Building the Kantorovich potential of three electrons on 7 sites of a square lattice

A finite lattice model has three electrons, at most one per site. The sites are A (1,0), B (0,1), C (1,1), D (2,1), E (0,2), F (1,2), G (2,2):

    A
  B C D
  E F G

The Coulomb pair energy 120/r is rounded to w = 120, 85, 60, 54 at squared distances r² = 1, 2, 4, 5. The mean occupations are ρ = A 0.3, B 0.4, C 0.65, D 0.4, E 0.35, F 0.55, G 0.35. A plan is a mixture of configurations (lists of occupied sites) with these means, and V is the least mean repulsion of any plan. No quantum state with these occupations has less.

The pair energies are
   B   C   D   E   F   G
A 85 120  85  54  60  54
B    120  60 120  85  54
C        120  85 120  85
D             54  85 120
E                120  60
F                    120

Given any potential u on the sites, call a configuration's repulsion minus its sum of u its net energy. If c is the lowest of the 35 net energies, averaging gives V ≥ c + Σ u_i ρ_i. Start from the Hartree potential Σ_{j≠i} w_ij ρ_j, rounded: u = A 217, B 235, C 258, D 235, E 228, F 248, G 228. The lowest is AEG, with c = 168 − 217 − 228 − 228 = −505, so V ≥ −505 + 716.8 = 211.8.

If every lowest configuration has at most k electrons in a set S, but ρ(S) > k, raising u on S by δ gains δ(ρ(S) − k), until a fuller configuration ties. Each step scans many sets for an S with a large gain. It lists the configurations that are lowest, then one that ties with them soonest and its present net energy.
1. S = CF has ρ = 1.2 but gets none from AEG. BDF has 1 there, at 230 − 235 − 235 − 248 = −488, so δ = 17. Now u = (217, 235, 275, 235, 228, 265, 228), c = −505, V ≥ 232.2.
2. S = CF has ρ = 1.2 but gets at most 1 from AEG, BDF. ACF has 2 there, at 300 − 217 − 275 − 265 = −457, so δ = 48. Now u = (217, 235, 323, 235, 228, 313, 228), c = −553, V ≥ 241.8.
3. S = ABCDE has ρ = 2.1 but gets 2 from ACF, BDF. CDE has 3 there, at 259 − 323 − 235 − 228 = −527, so δ = 26. Now u = (243, 261, 349, 261, 254, 313, 228), c = −605, V ≥ 244.4.
4. S = ABCDG has ρ = 2.1 but gets 2 from ACF, BDF, CDE. BCG has 3 there, at 259 − 261 − 349 − 228 = −579, so δ = 26. Now u = (269, 287, 375, 287, 254, 313, 254), c = −657, V ≥ 247.
5. S = EFG has ρ = 1.25 but gets 1 from ACF, BCG, BDF, CDE. CEG has 2 there, at 230 − 375 − 254 − 254 = −653, so δ = 4. Now u = (269, 287, 375, 287, 258, 317, 258), c = −661, V ≥ 248.
6. S = ABE has ρ = 1.05 but gets 1 from ACF, BCG, BDF, CDE, CEG. ABF has 2 there, at 230 − 269 − 287 − 317 = −643, so δ = 18. Now u = (287, 305, 375, 287, 276, 317, 258), c = −679, V ≥ 248.9.
7. S = ADG has ρ = 1.05 but gets 1 from ABF, ACE, ACF, BCG, BDF, CDE, CEG. ACG has 2 there, at 259 − 287 − 375 − 258 = −661, so δ = 18. Now u = (305, 305, 375, 305, 276, 317, 276), c = −697, V ≥ 249.8.

The lowest configurations can now be mixed into ρ, and such a plan attains the bound:
probability | configuration | repulsion | sum of u
0.35 | BDF | 60 + 85 + 85 = 230 | 927
0.25 | CEG | 85 + 85 + 60 = 230 | 927
0.2 | ACF | 120 + 60 + 120 = 300 | 997
0.05 | ACE | 120 + 54 + 85 = 259 | 956
0.05 | ACG | 120 + 54 + 85 = 259 | 956
0.05 | BCG | 120 + 54 + 85 = 259 | 956
0.05 | CDE | 120 + 85 + 54 = 259 | 956
Hence V = 0.35·230 + 0.25·230 + 0.2·300 + 0.05·259 + 0.05·259 + 0.05·259 + 0.05·259 = 249.8, which is 108.49 below the mean field, Σ_{i<j} w_ij ρ_i ρ_j ≈ 358.29. Relative to that 108.49, the gap was 35% initially, 7.4% after step 2, 2.6% after step 4 and 0.83% after step 6.